Temple–Kato bounds from the top down for a quadratic-plus-quartic potential on the half-line

(a) A particle on the half-line x > 0, with ψ(0) = 0, has H = −d²/dx² + V with V = x⁴/20 + x²/2 (ħ²/2m = 1). E₀ < E₁ < … are its levels. Starting from a crude lower bound on E₂, enclose E₁ and then E₀.
(b) As in (a), with V = 2x⁴ + x²/2.

Bounds are rounded outwards (lower ones down, upper ones up), and energy variances are rounded up. Gaps and percentages come from the rounded numbers as printed.

(a) Writing ψ = xf(x) makes f a radial function in 3 dimensions, with ∇²f = f″ + 2f′/x and weight x².

The harmonic potential V₀ = x² has levels eₙ = 4n + 3. Since
  V − V₀ + 5/4 = x⁴/20 − x²/2 + 5/4 = (1/20)(x² − 5)² ≥ 0
min–max gives E₂ ≥ 11 − 5/4 = 39/4.

Write η for a state's mean energy and σ² for its variance. For χ = (x² − 5/3)φ with φ = e^(−x²/2), (H − 6)χ = (x⁶/20 − 7x⁴/12 + 11x²/6 − 1)φ. Averaging over the normalized φ², ⟨xⁿ⁺²⟩/⟨xⁿ⟩ = (n + 3)/2, so ⟨x²⟩ = 3/2, ⟨x⁴⟩ = 15/4, ⟨x⁶⟩ = 105/8, ⟨x⁸⟩ = 945/16, ⟨x¹⁰⟩ = 10395/32 and ⟨x¹²⟩ = 135135/64. Then
  ‖χ‖² = ⟨x⁴ − 10x²/3 + 25/9⟩ = 15/4 − 5 + 25/9 = 55/36
  (χ, (H − 6)χ) = ⟨x⁸/20 − 2x⁶/3 + 101x⁴/36 − 73x²/18 + 5/3⟩ = 189/64 − 35/4 + 505/48 − 73/12 + 5/3 = 59/192
  ‖(H − 6)χ‖² = ⟨x¹²/400 − 7x¹⁰/120 + 377x⁸/720 − 403x⁶/180 + 163x⁴/36 − 11x²/3 + 1⟩ = 27027/5120 − 4851/256 + 7917/256 − 2821/96 + 815/48 − 11/2 + 1 = 1787/5120
so η₁ = 6 + (59/192)/(55/36) = 5457/880 and σ₁² = (1787/5120)/(55/36) − (177/880)² < 0.188. As (H − E₁)(H − 39/4) ≥ 0, E₁ ≥ 5457/880 − 0.188/(39/4 − 5457/880) > 6.1481.

Now E₁ ≥ 6 serves in Temple's inequality for the lowest level. For f = φ = e^(−9x²/20), (H − 27/10)f = (x⁴/20 − 31x²/100)φ. Averaging over the normalized φ², ⟨xⁿ⁺²⟩/⟨xⁿ⟩ = 5(n + 3)/9, so ⟨x²⟩ = 5/3, ⟨x⁴⟩ = 125/27, ⟨x⁶⟩ = 4375/243 and ⟨x⁸⟩ = 21875/243. Then
  (f, (H − 27/10)f) = ⟨x⁴/20 − 31x²/100⟩ = 25/108 − 31/60 = −77/270
  ‖(H − 27/10)f‖² = ⟨x⁸/400 − 31x⁶/1000 + 961x⁴/10000⟩ = 875/3888 − 1085/1944 + 961/2160 = 1087/9720
so η = 27/10 − 77/270 = 326/135 and σ² = 1087/9720 − (77/270)² < 0.0306. Thus E₀ ≥ 326/135 − 0.0306/(6 − 326/135) > 2.4062.

Since E₀ ≤ 326/135, also (H − 326/135)(H − E₁) ≥ 0, and χ gives Kato's E₁ ≤ 5457/880 + 0.188/(5457/880 − 326/135) < 6.2508.

So 2.4062 ≤ E₀ ≤ 2.4149, a gap of 0.36% of the zero-point energy. Numerically (uncertified) E₀ ≈ 2.41062. On the same scale the lower bound misses it by 0.18%, and the upper by 0.18%. The interval 6.1481 ≤ E₁ ≤ 6.2508, around the numerical 6.19350, is 2.7% of the numerical spacing.

(b) The harmonic potential V₀ = 9x² has levels eₙ = 3(4n + 3). Since
  V − V₀ + 73/8 = 2x⁴ − 17x²/2 + 73/8 = 2(x² − 17/8)² + 3/32 ≥ 0
min–max gives E₂ ≥ 33 − 73/8 = 191/8.

For χ = (x² − 3/5)φ with φ = e^(−3x²/2), (H − 16)χ = (2x⁶ − 97x⁴/10 + 101x²/10 − 9/5)φ. Averaging over the normalized φ², ⟨xⁿ⁺²⟩/⟨xⁿ⟩ = (n + 3)/6, so ⟨x²⟩ = 1/2, ⟨x⁴⟩ = 5/12, ⟨x⁶⟩ = 35/72, ⟨x⁸⟩ = 35/48, ⟨x¹⁰⟩ = 385/288 and ⟨x¹²⟩ = 5005/1728. Then
  ‖χ‖² = ⟨x⁴ − 6x²/5 + 9/25⟩ = 5/12 − 3/5 + 9/25 = 53/300
  (χ, (H − 16)χ) = ⟨2x⁸ − 109x⁶/10 + 398x⁴/25 − 393x²/50 + 27/25⟩ = 35/24 − 763/144 + 199/30 − 393/100 + 27/25 = −41/720
  ‖(H − 16)χ‖² = ⟨4x¹² − 194x¹⁰/5 + 13449x⁸/100 − 10157x⁶/50 + 13693x⁴/100 − 909x²/25 + 81/25⟩ = 5005/432 − 7469/144 + 31381/320 − 71099/720 + 13693/240 − 909/50 + 81/25 = 49627/43200
so η₁ = 16 + (−41/720)/(53/300) = 9971/636 and σ₁² = (49627/43200)/(53/300) − (205/636)² < 6.4. As (H − E₁)(H − 191/8) ≥ 0, E₁ ≥ 9971/636 − 6.4/(191/8 − 9971/636) > 14.8969.

Now E₁ ≥ 44/3 serves in Temple's inequality for the lowest level. For f = (1 + 2x²/3)φ with φ = e^(−3x²/2), (H − 5)f = (4x⁶/3 − 11x⁴/3 + 13x²/6)φ. With the same moments,
  ‖f‖² = ⟨4x⁴/9 + 4x²/3 + 1⟩ = 5/27 + 2/3 + 1 = 50/27
  (f, (H − 5)f) = ⟨8x⁸/9 − 10x⁶/9 − 20x⁴/9 + 13x²/6⟩ = 35/54 − 175/324 − 25/27 + 13/12 = 43/162
  ‖(H − 5)f‖² = ⟨16x¹²/9 − 88x¹⁰/9 + 173x⁸/9 − 143x⁶/9 + 169x⁴/36⟩ = 5005/972 − 4235/324 + 6055/432 − 5005/648 + 845/432 = 635/1944
so η = 5 + (43/162)/(50/27) = 1543/300 and σ² = (635/1944)/(50/27) − (43/300)² < 0.156. Thus E₀ ≥ 1543/300 − 0.156/(44/3 − 1543/300) > 5.1269.

Since E₀ ≤ 1543/300, also (H − 1543/300)(H − E₁) ≥ 0, and χ gives Kato's E₁ ≤ 9971/636 + 6.4/(9971/636 − 1543/300) < 16.2853.

So 5.1269 ≤ E₀ ≤ 5.1434, a gap of 0.32% of the zero-point energy. Numerically (uncertified) E₀ ≈ 5.13812. On the same scale the lower bound misses it by 0.22%, and the upper by 0.10%. The interval 14.8969 ≤ E₁ ≤ 16.2853, around the numerical 15.28388, is 14% of the numerical spacing.